Bound states of a waveguide junction with three leads

· · · · · A B →
· · · C D E F ·
· · G H I J K ·
· L M · · N O P
← Q · · · · · ↓

The lettered columns are 1, 1, 1, 2, 3, 2 and 2 wide, and the rows, from the top, 2, 3, 2, 3 and 3 high. Each arrow continues its row or column to infinity. With hard walls, bound the eigenvalues λₙ of −∇² below the continuum.

Bounds are rounded outwards (lower ones down, upper ones up). Gaps and binding energies come from the printed numbers.

The leads are 2 and 3 wide, so the continuum's edge is π²/9 = 1.096623. Hersch's method gives each shared border its own number p, and adds p∫ψ² over that border to the energy on one side and −p∫ψ² on the other, which changes nothing in total. Each piece then separates into intervals with these Robin coefficients at their ends (∞ at walls), and λ₁ is at least the lowest piece's level. The table gives each interval's two coefficients and its ground state, with rounded constants and coordinates measured within the piece, and adds up the exact levels, each rounded down.

piece | x ends: ground state | y ends: ground state | level ≥
A | (∞, 0.35): sin(0.682x) | (−0.58, ∞): sinh(0.352(2−y)) | 0.464 − 0.124 = 0.340
B | (−0.35, 1.46): sin(0.159(2−x) + 0.11) | (−0.28, ∞): sin(0.550(2−y)) | 0.025 + 0.302 = 0.327
C | (∞, −0.96): sin(0.345x) | (−0.08, ∞): sin(0.467(3−y)) | 0.119 + 0.218 = 0.337
D | (0.96, −0.35): sinh(0.149x + 0.16) | (0.12, ∞): sin(0.590(3−y)) | −0.023 + 0.348 = 0.325
E | (0.35, 0.32): cos(0.436x − 0.68) | (0.04, 0.58): sin(0.370(3−y) + 0.57) | 0.190 + 0.137 = 0.327
F | (−0.32, ∞): sin(0.501(2−x)) | (0.01, 0.28): cos(0.276y − 0.036) | 0.251 + 0.076 = 0.327
G | (∞, −1.4): sinh(1.14x) | (1.99, ∞): sin(1.28(2−y)) | −1.301 + 1.649 = 0.348
H | (1.4, −0.76): sinh(0.592x + 0.45) | (∞, 0.08): sin(0.833y) | −0.351 + 0.694 = 0.343
I | (0.76, −0.45): sinh(0.395x + 0.58) | (∞, −0.12): sin(0.701y) | −0.157 + 0.490 = 0.333
J | (0.45, 0.27): cos(0.445x − 0.79) | (0.4, −0.04): cos(0.362y − 0.83) | 0.198 + 0.131 = 0.329
K | (−0.27, ∞): sin(0.561(2−x)) | (0.04, −0.01): cos(0.120y − 0.32) | 0.314 + 0.014 = 0.328
L | (∞, −1.15): sinh(0.681x) | (1.9, ∞): sin(0.900(3−y)) | −0.464 + 0.809 = 0.345
M | (1.15, ∞): sin(2.08(1−x)) | (∞, −1.99): sinh(1.99y) | 4.312 − 3.960 = 0.352
N | (∞, 0.21): sin(0.631x) | (∞, −0.4): sinh(0.263y) | 0.397 − 0.070 = 0.327
O | (−0.21, 0.75): sin(0.287(2−x) + 0.37) | (∞, −0.04): sin(0.497y) | 0.082 + 0.246 = 0.328
P | (−0.75, ∞): sinh(0.644(2−x)) | (1.46, ∞): sin(0.868(3−y)) | −0.415 + 0.754 = 0.339
Q | (0.88, ∞): sin(1.99(1−x)) | (∞, −1.9): sinh(1.90y) | 3.950 − 3.610 = 0.340

The lead at Q, with p = −0.88, has π²/9 − 0.88² ≥ 0.322 and the leads at B and P, with p = −1.46, have π²/4 − 1.46² ≥ 0.335. So λ₁ ≥ 0.322.

Cutting off a lead 1.5 widths down with a Robin wall of coefficient κ leaves a tail that costs at least its threshold minus κ². So λₙ is at least the smaller of that and the cut region's n-th level, which finite elements bound by Lehmann–Goerisch. The same functions, with tails that decay at the rate κ, give upper bounds. Binding is the edge minus the upper bound.

n | widest lead's κ | lower | upper | binding/edge | gap/binding
1 | 0.8612 | 0.354657 | 0.354660 | 67.7% | 0.00040%
2 | 0.6332 | 0.695478 | 0.695488 | 36.6% | 0.0025%
3 | 0.5005 | 0.846015 | 0.846020 | 22.9% | 0.0020%

Neumann cuts at the arrows' tails (Robin ones in narrower leads) leave level 4 at or above 1.177, so exactly three levels lie below the edge. The maps give the trial probabilities in percent (uncertified), with the sign of ψ, or ± where both signs matter.

n = 1, with under 1% in the leads:
 ·  ·  ·  ·  3  1  ·
 ·  · <1  7 38  8  ·
 · <1 <1  4 24  6  ·
<1 <1  ·  ·  6  3 <1
<1  ·  ·  ·  ·  ·  ·

n = 2, with under 1% in the leads:
  ·   ·   ·   ·  −5  −2   ·
  ·   ·  <1  −5 −18  −3   ·
  ·  <1  <1  −1 +12  +7   ·
 <1  <1   ·   · +25 +20  +2
 <1   ·   ·   ·   ·   ·   ·

n = 3, with under 1% in the leads:
  ·   ·   ·   ·  −7  −6   ·
  ·   ·  +2 +25 ±19 −14   ·
  ·  <1  +2 +15  ±7  −2   ·
 <1  <1   ·   ·  <1  −1  <1
 <1   ·   ·   ·   ·   ·   ·